Bounds on the lowest ²Σu⁺ and ⁴Σu⁺ levels of BeHe₂⁵⁺ (line, R = 0.6 bohr)

Three electrons move in the continuum around fixed nuclei: He(1), Be and He(2) lie on a line in that order, with spacing R, where R = 0.6. In atomic units Ĥ = h₁ + h₂ + h₃ + 1/r₁₂ + 1/r₁₃ + 1/r₂₃, with h = −∇²/2 − 2/r_He(1) − 4/r_Be − 2/r_He(2). Energies omit the nuclear repulsion, 2·8/0.6 + 4/1.2 = 30. The point group is D∞h, of whose rotations about the z axis only multiples of 45° are used to sort the states. In each of the sectors ²Σu⁺ (transforming like z) and ⁴Σu⁺, the levels are E₀ ≤ E₁ ≤ …, with each multiplet counted once. Enclose E₀.

Bounds are rounded outwards (lower ones and ρ down, upper ones up). Percentage gaps come from the printed numbers.

The simplest bound unites the centres. With the hydrogen-like g_A = −∇²/2 − 8/r_A, h = (1/4)g_He(1) + (1/2)g_Be + (1/4)g_He(2), so dropping the repulsion and filling each g's shells gives at least −72 for doublets (1s² 2s) and −48 for quartets (1s 2s 2p). The states of h below −1.59 are counted by the eigenvalues above 1 of its Birman–Schwinger kernel. Expanding that in 1950 Sturmians, with a bound on the rest, shows that eigenvalue number 31 is at most 0.93, so there are only 30: 6×σg + 4×σu + 4×πu + 2×πg + 2×δg + δu + φu. Gaussian orbitals |i⟩ approximate those, and 3×σg + πg + 2×πu + δg + 2×σu more allow for correlation. Bounds on their residuals prove h ≥ Σ eᵢ|i⟩⟨i| − 1.59(1 − P), where P projects on all 43. These are the main ones used below, with their radius about the centre of charge, their mean inverse distance from each kind of centre (which shows where they sit) and their e:

orbital | √⟨r²⟩ | ⟨1/r_He(1)⟩ | ⟨1/r_Be⟩ | e
1σg | 0.413 | 1.71 | 4.07 | −14.654
1σu | 0.768 | 1.98 | 1.62 | −8.338
1πu | 0.904 | 1.14 | 1.45 | −6.076
2σg | 1.03 | 1.38 | 1.76 | −6.068
3σg | 1.3 | 1.10 | 0.97 | −4.108
1πg | 1.4 | 0.88 | 0.86 | −3.579
2σu | 1.8 | 0.81 | 0.77 | −3.476
1δg | 1.6 | 0.71 | 0.78 | −3.219
4σg | 2.2 | 0.63 | 0.78 | −2.891
5σg | 2.6 | 0.57 | 0.52 | −2.195
3σu | 2.2 | 0.57 | 0.54 | −2.096
4σu | 3.2 | 0.45 | 0.45 | −1.944

Without repulsion a configuration has its bare energy, the sum of its e. Bazley's projection restores part of the repulsion: by Cauchy–Schwarz, 1/r₁₂ is at least the operator that is (Q r₁₂ Q)⁻¹ on a set Q of orbital pairs and 0 elsewhere. One use of it is to split Ĥ into pairs, as half the sum of hᵢ + hⱼ + 2/rᵢⱼ. Each term is then above −20.514 (³Σu⁺) as a triplet and −24.915 (¹Σg⁺) as a singlet. That gives (3/4)(−20.514 − 24.915) ≥ −34.072 for doublets, which have on average 3/2 pairs of each kind, and (3/2)(−20.514) ≥ −30.771 for quartets, whose three pairs are all triplets. With the three projected repulsions kept together, a state with an electron outside P is only known to lie above the other two electrons' bound plus that electron's −1.59. That is a ceiling on the bounds, at −27.032 − 1.59 = −28.622 for doublets and −21.727 − 1.59 = −23.317 for quartets. With all pairs in Q, the sectors with the lowest bounds are:

sector | lowest configuration | bare | configurations | E₀ ≥
²Σu⁺ | (1σg)² 1σu | −14.654 − 14.654 − 8.338 = −37.646 | 1454 | −32.733
²Σg⁺ | (1σg)² 2σg | −14.654 − 14.654 − 6.068 = −35.376 | 1536 | −30.903
²Πu | (1σg)² 1πu | −14.654 − 14.654 − 6.076 = −35.384 | 2267 | −30.789
²Πg | (1σg)² 1πg | −14.654 − 14.654 − 3.579 = −32.887 | 2115 | −29.107
²Δg | (1σg)² 1δg | −14.654 − 14.654 − 3.219 = −32.527 | 1712 | −28.904
⁴Σu⁺ | 1σg 1σu 2σg | −14.654 − 8.338 − 6.068 = −29.060 | 638 | −25.913
⁴Πg | 1σg 1σu 1πu | −14.654 − 8.338 − 6.076 = −29.068 | 1020 | −25.695
⁴Σg⁺ | 1σg 1σu 2σu | −14.654 − 8.338 − 3.476 = −26.468 | 627 | −23.956
⁴Πu | 1σg 1πu 2σg | −14.654 − 6.076 − 6.068 = −26.798 | 1050 | −23.886
⁴Δu | 1σg 1σu 1δg | −14.654 − 8.338 − 3.219 = −26.211 | 745 | −23.641

The next bare energies in ²Σu⁺ are (1σg)² 2σu at −32.784, (1σg)² 3σu at −31.404 and (1σg)² 4σu at −31.252. The next bare energies in ⁴Σu⁺ are 1σg 1σu 3σg at −27.100, 1σg 1σu 4σg at −25.883 and 1σg 1σu 5σg at −25.187. With Q limited to pairs of the lowest orbitals (37 s in all), the ceiling and the first two levels' bounds are:

orbitals | ²Σu⁺ ceiling | E₀ ≥ | E₁ ≥ | ⁴Σu⁺ ceiling | E₀ ≥ | E₁ ≥
2 | −28.971 | −33.336 | −30.858 | −23.457 | −27.936 | −25.976
4 | −28.956 | −33.322 | −30.843 | −23.457 | −27.936 | −25.976
5 | −28.864 | −33.188 | −30.751 | −23.420 | −26.190 | −25.939
8 | −28.863 | −33.169 | −30.750 | −23.416 | −26.181 | −24.718
13 | −28.852 | −33.114 | −29.522 | −23.393 | −26.132 | −24.695
18 | −28.833 | −33.090 | −29.492 | −23.390 | −26.101 | −24.380
30 | −28.821 | −33.063 | −29.461 | −23.381 | −26.079 | −24.370
37 | −28.797 | −33.011 | −29.428 | −23.375 | −26.058 | −24.335
43 | −28.622 | −32.733 | −29.205 | −23.317 | −25.913 | −24.244

For a normalized ψ of K symmetrized correlated Gaussians, λ = ⟨Ĥ⟩ is an upper bound and r = (Ĥ − λ)ψ is the residual. If λ < ρ ≤ E₁, then (Ĥ − E₀)(Ĥ − ρ) ≥ 0, which gives Temple's E₀ ≥ λ − ‖r‖²/(ρ − λ). Even with half its kinetic energy, h is certified to stay above −24. So with T the electrons' kinetic energy and any s > 0, Ĥ + c ≥ (T + s)/2 for c = 72 + s/2. Dividing the product by Ĥ + c discounts the residual's short wavelengths, and gives the weighted bound E₀ ≥ λ − μ(ρ + c)/(ρ − λ) for a certified μ ≥ 2⟨r|(T + s)⁻¹|r⟩. Both norms are rounded up far enough to cover the rounding of λ.

²Σu⁺ has ρ = −29.205, s = 20 and c = 82:

K | λ | ‖r‖² | μ | Temple's bound | weighted bound | seconds
2 | −31.621 | 140 | 1.12 | −89.6 | −56.096 | 0.1
4 | −32.108 | 97.7 | 0.543 | −65.8 | −41.984 | 0.3
8 | −32.377 | 72.5 | 0.247 | −55.3 | −36.489 | 0.7
16 | −32.471 | 51.1 | 0.0890 | −48.2 | −33.910 | 1.9
32 | −32.507 | 28.6 | 0.0275 | −41.17 | −32.947 | 4.8
64 | −32.517 | 15.1 | 0.00657 | −37.08 | −32.622 | 18
128 | −32.5197 | 7.61 | 0.00139 | −34.82 | −32.5419 | 79

In the last row ρ − λ = 3.3147, so the weighted bound subtracts 0.00139·52.795/3.3147 ≤ 0.0222.

⁴Σu⁺ has ρ = −24.244, s = 20 and c = 82:

K | λ | ‖r‖² | μ | Temple's bound | weighted bound | seconds
2 | −25.040 | 108 | 0.897 | −160.8 | −90.125 | 0.1
4 | −25.446 | 87.2 | 0.532 | −98.0 | −51.009 | 0.3
8 | −25.715 | 67.1 | 0.249 | −71.4 | −35.492 | 0.8
16 | −25.831 | 38.8 | 0.0754 | −50.3 | −28.576 | 2.5
32 | −25.862 | 21.9 | 0.0220 | −39.4 | −26.648 | 7.2
64 | −25.871 | 11.5 | 0.00468 | −32.94 | −26.038 | 22
128 | −25.8736 | 5.28 | 0.000949 | −29.12 | −25.9073 | 86

In the last row ρ − λ = 1.6296, so the weighted bound subtracts 0.000949·57.756/1.6296 ≤ 0.0337.

Here are the lower bounds together. In brackets is each one's gap to the best upper bound, relative to the ionization energy (the ion's ground energy, from a separate trial function, less this level's upper bound: −26.871 + 32.519 = 5.648 for ²Σu⁺) and the mean electron repulsion (3.047 for ⁴Σu⁺).

method | ²Σu⁺ | ⁴Σu⁺
united centres | −72 (699%) | −48 (726%)
bare | −37.646 (91%) | −29.060 (105%)
pairs | −34.072 (27%) | −30.771 (161%)
Bazley, 43 orbitals | −32.733 (3.8%) | −25.913 (1.3%)
Temple | −34.82 (41%) | −29.12 (107%)
weighted | −32.5419 (0.39%) | −25.9073 (1.1%)
E₀ ∈ | [−32.5419, −32.5197] | [−25.9073, −25.8736]

⁴Σu⁺ − ²Σu⁺ is in [6.6124, 6.6683], and the first row whose bound on ⁴Σu⁺ proves that order is "bare". Adding 30 for the centres puts ²Σu⁺ above −2.542, at least 13.055 above separated ground-state Be²⁺ + He⁺ + He²⁺ (at most −(4 − 5/16)² − 2 ≤ −15.597, by a screened 1s² trial function). Adding 30 for the centres puts ⁴Σu⁺ above 4.092, at least 16.092 above separated ground-state Be³⁺ + He⁺ + He⁺ (−8 − 2 − 2 = −12). The lowest doublet is ²Σu⁺, as the same methods give ²Σg⁺ ≥ −30.903, ²Πu ≥ −30.789, ²Πg ≥ −29.107 and at least −28.904 in every other sector. The lowest quartet is ⁴Σu⁺, as the same methods give ⁴Πg ≥ −25.695, ⁴Σg⁺ ≥ −23.956, ⁴Πu ≥ −23.886 and at least −23.641 in every other sector. The last trial functions have these means, which are not bounds (Σ runs over the electrons or their pairs, and equivalent centres are averaged):

state | kinetic energy | r₁₂ | Σ1/rᵢⱼ | Σ1/r_He(1) | Σ1/r_Be
²Σu⁺ | 19.587 | 0.827 | 4.820 | 5.268 | 8.964
⁴Σu⁺ | 18.682 | 1.21 | 3.047 | 4.831 | 7.070